Random pinning in a harmonic stacked kagome lattice: the zero-point energy

Atoms of mass 1 on the infinite stacked kagome lattice (kagome layers directly above one another) have one displacement x each. A site has 4 in-plane bonds and 2 interlayer bonds. A bond costs ½K(x_i − x_j)², with K = 4 (in-plane) and 1 (interlayer), and each site has a tether 8x². Independently, with probability 1/3, each tether has its stiffness multiplied by 4.
Bound the quantum ground-state energy per atom, e, with ħ = 1.

Bounds and ranges, including those in percent, are rounded outwards (lower ends down, upper ends up). Gaps and other percentages come from the printed bounds.

Let ξ = 1 or 4 be the factor on a tether's stiffness, so that ξ_k = ⟨ξᵏ⟩ = 2, 6, 22, 86. With D the force-constant matrix in mass-weighted coordinates, e = ½ tr √D per atom. This is 2.892615 to 2.892616 if every ξ = 1, and 4.521972 to 4.521973 if every ξ = 4. It is jointly concave in the ξ's and, as a trace norm, jointly convex in their square roots. By Jensen's inequality, the uniform crystal with ξ = 2 gives e ≤ 3.524, and that with ξ = 16/9 = ⟨√ξ⟩² gives e ≥ 3.393. Raising one ξ lowers D^(−1/2), and with it the slope of e in any other, so e is also concave in the probability. Two pure domains thus give e ≥ 2/3 × 2.892615 + 1/3 × 4.521972 ≥ 3.435.

At most μ₀ = 1 mode per atom can have ω > 0. The moments μ_k = tr Dᵏ per atom are sums over closed walks on the atoms. Staying has the weight (18 + 16ξ)/m, and stepping along a bond −K/m. Using one tether j times brings a factor ξ_j:
μ₁ = 18 + 16ξ₁ = 50
μ₂ = 390 + 576ξ₁ + 256ξ₂ = 3078
μ₃ = 9140 + 18720ξ₁ + 13824ξ₂ + 4096ξ₃ = 219636
μ₄ = 222790 + 584960ξ₁ + 565248ξ₂ + 33792ξ₁² + 294912ξ₃ + 65536ξ₄ = 17043526

Now 2e sums ω over the modes, and μ_k sums ω²ᵏ. By Hölder's inequality, e ≤ ½√(μ₀μ₁) ≤ 3.5356 and e ≥ ½√(μ₁³/μ₂) ≥ 3.1863. Polynomials that are nonnegative for ω ≥ 0 and have no odd power beyond ω, summed over the modes, do better:
(ω − 6)²(ω − 9)²(ω² + 30ω + 279) = ω⁶ − 288ω⁴ + 47223ω² − 364500ω + 813564 ≥ 0, so 729000e ≤ 813564μ₀ + 47223μ₁ − 288μ₂ + μ₃, or e ≤ 3.4402.
ω(ω − 6)²(ω − 9)²(31ω³ + 930ω² + 9999ω + 40500) = 31ω⁸ − 7578ω⁶ + 698463ω⁴ − 36452916ω² + 118098000ω ≥ 0, so 236196000e ≥ 36452916μ₁ − 698463μ₂ + 7578μ₃ − 31μ₄, or e ≥ 3.4243.

Such polynomials with n double roots need the moments up to μ_2n, and the best roots are Gauss nodes. The moments are exact, from an expansion in the fluctuations of ξ with the listed number of terms.
n | μ_2n/μ_(2n−1) | terms | e ≥ | e ≤ | gap/upper bound | seconds from n − 1 to n
2 | 77.6 | 38 | 3.4256 | 3.4396 | 0.41% | 0.001
3 | 82.7 | 156 | 3.43532 | 3.43746 | 0.062% | 0.003
4 | 84.1 | 608 | 3.437158 | 3.437292 | 0.0039% | 0.004
5 | 84.7 | 2318 | 3.437259 | 3.437282 | 0.00067% | 0.01
6 | 85.1 | 8725 | 3.437278 | 3.437281 | 0.000087% | 0.03
In all, 3.437278 ≤ e ≤ 3.437281.

The random mixture lies 0.044% to 0.046% above two pure domains. At other probabilities, with n = 9:
probability | μ₁ | μ₂ | e ≥ | e ≤ | excess over domains
0.1 | 38.8 | 1778.8 | 3.056187 | 3.056188 | 0.020% to 0.021%
0.25 | 46 | 2614 | 3.301266 | 3.301267 | 0.039% to 0.040%
0.5 | 58 | 4006 | 3.709012 | 3.709013 | 0.046% to 0.047%
0.75 | 70 | 5398 | 4.115900 | 4.115901 | 0.030% to 0.031%
0.9 | 77.2 | 6233.2 | 4.359639 | 4.359640 | 0.013% to 0.014%